Ground state of a quantum graph with one independent loop and two Dirichlet ends

The wires are AB, BC, BE, CD, CF, DH, EG, EH, HI, DO, EO of length 1. On each, the Hamiltonian is −d²/dx². At an end marked O, ψ = 0. At the vertices A to I, ψ is continuous and its outgoing slopes add up to zero. Bound the lowest level λ₁.

Bounds are rounded outwards (lower ones down, upper ones up), and the tabulated energies are rounded up. Gaps come from the printed bounds.

The total length is 11, and cutting AB, CF, EG or HI would isolate a part from O, so rearrangement onto an interval with one free end gives λ₁ ≥ π²/484 ≥ 0.0203.

The torsion function w solves −w″ = 1. Its vertex values, named after the vertices, obey Σ(own − neighbour's)/ℓ = Σℓ/2, summed over a vertex's wires, of lengths ℓ:

2A − 2B = 1
−2A + 6B − 2C − 2E = 3
−2B + 6C − 2D − 2F = 3
−2C + 6D − 2H = 3
−B + 4E − G − H = 2
−2C + 2F = 1
−2E + 2G = 1
−2D − 2E + 6H − 2I = 3
−2H + 2I = 1

So (A, B, C, D, E, F, G, H, I) = (121, 113, 111, 77, 83, 119, 91, 96, 104)/16.

wire | ℓ | w, with x from the first end | maximum | ∫w | ∫w²
AB | 1 | 121/16 − x²/2 | 121/16 at A | 355/48 | 54.72
BC | 1 | 113/16 + 3x/8 − x²/2 | 7.133 at x = 3/8 | 85/12 | 50.18
BE | 1 | 113/16 − 11x/8 − x²/2 | 113/16 at B | 149/24 | 38.84
CD | 1 | 111/16 − 13x/8 − x²/2 | 111/16 at C | 143/24 | 35.88
CF | 1 | 111/16 + x − x²/2 | 119/16 at F | 349/48 | 52.89
DH | 1 | 77/16 + 27x/16 − x²/2 | 6 at H | 5.490 | 30.25
EG | 1 | 83/16 + x − x²/2 | 91/16 at G | 265/48 | 30.50
EH | 1 | 83/16 + 21x/16 − x²/2 | 6 at H | 5.677 | 32.29
HI | 1 | 6 + x − x²/2 | 13/2 at I | 19/3 | 40.13
DO | 1 | 77/16 − 69x/16 − x²/2 | 77/16 at D | 2.490 | 8.13
EO | 1 | 83/16 − 75x/16 − x²/2 | 83/16 at E | 2.677 | 9.41

For a positive function, the least value of −w″/w is a lower bound (Barta), so λ₁ ≥ 1/max w ≥ 0.1322. As a trial state, w gives λ₁ ≤ ∫w/∫w² ≈ 62.10/383.2, at most 0.1621.

A bound on λ₂ comes from the trace of the Green function. Between vertices it is the inverse R of the conductance matrix, and 16R has the lower triangle

A: 35
B: 19 19
C: 13 13 19
D: 7 7 9 11
E: 9 9 7 5 11
F: 13 13 19 9 7 35
G: 9 9 7 5 11 7 27
H: 8 8 8 8 8 8 8 16
I: 8 8 8 8 8 8 8 16 32

Setting ψ = 0 at all vertices lowers no level, and reduces Σ1/λₙ by T = Σℓ(Rᵤᵤ + Rᵤᵥ + Rᵥᵥ)/3 = (73 + 51 + 39 + 39 + 73 + 35 + 49 + 35 + 64 + 11 + 11)/48 = 10. It leaves the lowest levels π² and π². So 1/λ₁ ≤ T + 1/π², or λ₁ ≥ 0.09899, and 1/λ₂ ≤ T + 2/π² − 1/0.1621, or λ₂ ≥ 0.247.

The energy of w is 62.10/383.2 ≈ 0.16206, and its variance is 11/383.2 − 0.16206² ≈ 0.00244. Temple's bound is 0.16206 − 0.00244/(0.247 − 0.16206), so λ₁ ≥ 0.1333, above Barta's 0.1322. Each further step solves −v″ = w and replaces w by v. The table gives its energy and variance, and Temple's bound both with λ₂ ≥ 0.247 and with λ₂ ≥ 0.687, which an exact count of levels proves.

step | upper | variance | lower, with 0.247 | with 0.687 | smaller gap/upper | time so far
1 | 0.1621 | 0.00244 | 0.1333 | 0.1574 | 2.9% | <1 ms
2 | 0.161238 | 1.687×10⁻⁵ | 0.161041 | 0.161205 | 0.020% | 2 ms
3 | 0.16121199 | 7.63×10⁻⁷ | 0.1612030 | 0.1612105 | 0.00092% | 3 ms
4 | 0.161210638 | 4.09×10⁻⁸ | 0.161210161 | 0.161210560 | 4.8×10⁻⁵% | 5 ms